Sturmian bounds for H₈⁷⁺ as a piece of the square lattice

Nuclei 1–8, each of charge 1, are fixed in the xy plane at (0,0), (1,0), (2,0), (2,1), (3,0), (3,1), (4,1) and (5,1), in units of 0.8. An electron in ℝ³, at distances r₁, …, r₈ from them, has H = −½Δ − 1/r₁ − … − 1/r₈ in atomic units. We enclose its ground energy E.

Bounds are rounded outwards (lower ones down, upper ones up), and the ratios Mv/v up for E's lower bound and down for its upper one. Gaps and percentages of −E come from the printed bounds.

The point group C₂h makes the sites within {1,8}, {2,7}, {3,6} and {4,5} equivalent. The table gives the distances Rᵢⱼ, the potential of the other charges Zⱼ, and ⟨H⟩ (rounded up) in each nucleus's own 1s orbital. Distances, overlaps and matrices are shown rounded, but used unrounded.
site | to 1 | to 2 | to 3 | to 4 | to 5 | to 6 | to 7 | to 8 | Σ Zⱼ/Rᵢⱼ | 1s energy
1 | 0 | 0.8 | 1.6 | 1.79 | 2.4 | 2.53 | 3.30 | 4.08 | 3.79 | −3.70
2 | 0.8 | 0 | 0.8 | 1.13 | 1.6 | 1.79 | 2.53 | 3.30 | 5.27 | −4.54
3 | 1.6 | 0.8 | 0 | 0.8 | 0.8 | 1.13 | 1.79 | 2.53 | 6.21 | −5.03
4 | 1.79 | 1.13 | 0.8 | 0 | 1.13 | 0.8 | 1.6 | 2.4 | 5.87 | −4.94
Site 3 gives E ≤ −5.03, and merging all 8 units of charge gives E ≥ −32.

In the inner product of −½Δ + k²/2, k/rᵢ = Σₙ Pᵢₙ/n, where Pᵢₙ projects on the n² Sturmians of shell n about site i (hydrogen orbitals, all with exponent k). So H ≥ −k²/2 exactly when K = Σ ZᵢPᵢₙ/n is at most k (Birman–Schwinger). Past shell N, replacing 1/n by 1/(N+1) raises K and gives a lower bound on E, while replacing it by 0 gives an upper bound. As Σₙ Pᵢₙ = 1, either leaves a finite matrix.

For N = 1, K ≤ 4 + ½Σ ZᵢPᵢ₁, and that sum's nonzero eigenvalues are those of Mᵢⱼ = S(Rᵢⱼ)Zⱼ, with the overlap S(R) = (1+kR)e^(−kR). For a positive v, the top one lies between the least and greatest (Mv)ᵢ/vᵢ (Collatz–Wielandt). At k = 4.7, S(0.8) = 0.111, S(1.13) = 0.031, S(1.6) = 0.0046, S(1.79) = 0.0021 and the rest are under 0.0005. Here are M, with its columns summed over equivalent sites, and a v:
M | 1,8 | 2,7 | 3,6 | 4,5 | v | Mv/v
1 | 1.000 | 0.111 | 0.005 | 0.002 | 1 | 1.118
2 | 0.111 | 1.000 | 0.113 | 0.036 | 1 | 1.260
3 | 0.005 | 0.113 | 1.031 | 0.222 | 1 | 1.371
4 | 0.002 | 0.036 | 0.222 | 1.031 | 1 | 1.291
So K ≤ 4 + 1.371/2 ≤ 4.7, and E ≥ −11.045.
For the upper bound, K ≥ Σ ZᵢPᵢ₁. At k = 2.4, S(0.8) = 0.428, S(1.13) = 0.246, S(1.6) = 0.104, S(1.79) = 0.072, S(2.4) = 0.021, S(2.53) = 0.016, S(3.30) = 0.0033 and S(4.08) = 0.00060. Here are M, with its columns summed over equivalent sites, and a v:
M | 1,8 | 2,7 | 3,6 | 4,5 | v | Mv/v
1 | 1.001 | 0.431 | 0.120 | 0.094 | 4 | 2.481
2 | 0.431 | 1.016 | 0.500 | 0.350 | 8 | 2.463
3 | 0.120 | 0.500 | 1.246 | 0.856 | 12 | 2.404
4 | 0.094 | 0.350 | 0.856 | 1.246 | 11 | 2.468
So K reaches 2.404 ≥ 2.4, and E ≤ −2.88.

More shells, with k tuned, give these bounds in interval arithmetic. Only functions invariant under C₂h are needed, as the ground state is positive.
N | functions | tail 8/(N+1) | lower | upper | gap/(−E) | time
1 | 4 | 4 | −10.9 | −2.9 | 123% | 40 ms
2 | 16 | 8/3 | −7.56 | −4.50 | 47% | 20 ms
3 | 40 | 2 | −6.86 | −5.45 | 22% | 40 ms
4 | 80 | 8/5 | −6.64 | −5.97 | 10% | 40 ms
6 | 224 | 8/7 | −6.54 | −6.42 | 1.8% | 0.1 s
8 | 480 | 8/9 | −6.526 | −6.496 | 0.46% | 0.3 s
12 | 1456 | 8/13 | −6.5201 | −6.5133 | 0.10% | 3.3 s
13 | 1820 | 4/7 | −6.5196 | −6.5143 | 0.081% | 5.3 s
From N = 8 to 13 the gap falls like N^−3.6. The upper bound passes site 3's −5.03 by N = 3. An uncertified Ritz calculation in 380 Gaussians gives −6.5175.

A cut only misprices the weight beyond it. Here, uncertified, are the N = 13 trial state's weights ⟨Pᵢₙ⟩ in percent, the Gaussians' ⟨1/rᵢ⟩ = −∂E/∂Zᵢ, and the same derivative of the N = 2 lower bound.
site | n=1 | 2 | 3 | 4 | 5 | 6 | 7 | n>7 | ⟨1/rᵢ⟩ | at N=2
1 | 0.5 | 3.3 | 11.9 | 24.1 | 27.9 | 18.0 | 7.4 | 6.9 | 0.515 | 0.989
2 | 7.4 | 20.6 | 32.4 | 24.3 | 9.7 | 2.9 | 1.1 | 1.6 | 0.855 | 1.19
3 | 33.1 | 40.1 | 20.4 | 4.3 | 1.1 | 0.4 | 0.2 | 0.4 | 1.41 | 1.76
4 | 29.0 | 43.5 | 22.3 | 3.6 | 0.8 | 0.3 | 0.1 | 0.4 | 1.36 | 1.67
So ⟨−½Δ⟩ ≈ −6.518 + 2×0.515 + 2×0.855 + 2×1.41 + 2×1.36 ≈ 1.8. Cutting only some sites from 8 shells to 2 drops the lower bound from −6.526 to −7.122 for {1,8} (9.1% of −E), −6.744 for {2,7} (3.3%), −6.565 for {3,6} (0.60%) and −6.559 for {4,5} (0.51%).

Multiplying every length by t, at N = 8, with the nuclear repulsion U ≥ 21.14/t:
t | E | gap/(−E) | E + U at least
0.25 | [−15.722, −15.708] | 0.089% | 68.8
0.5 | [−10.500, −10.482] | 0.17% | 31.7
0.75 | [−8.010, −7.987] | 0.29% | 20.1
1 | [−6.526, −6.496] | 0.46% | 14.6
1.25 | [−5.532, −5.493] | 0.71% | 11.3
1.5 | [−4.816, −4.766] | 1.0% | 9.27
2 | [−3.850, −3.767] | 2.2% | 6.72
E rises with t (Lieb–Simon), so each row's lower bound holds out to the next, starting from −32 at t = 0. That keeps E + U above hydrogen's −0.5 for all t ≤ 2.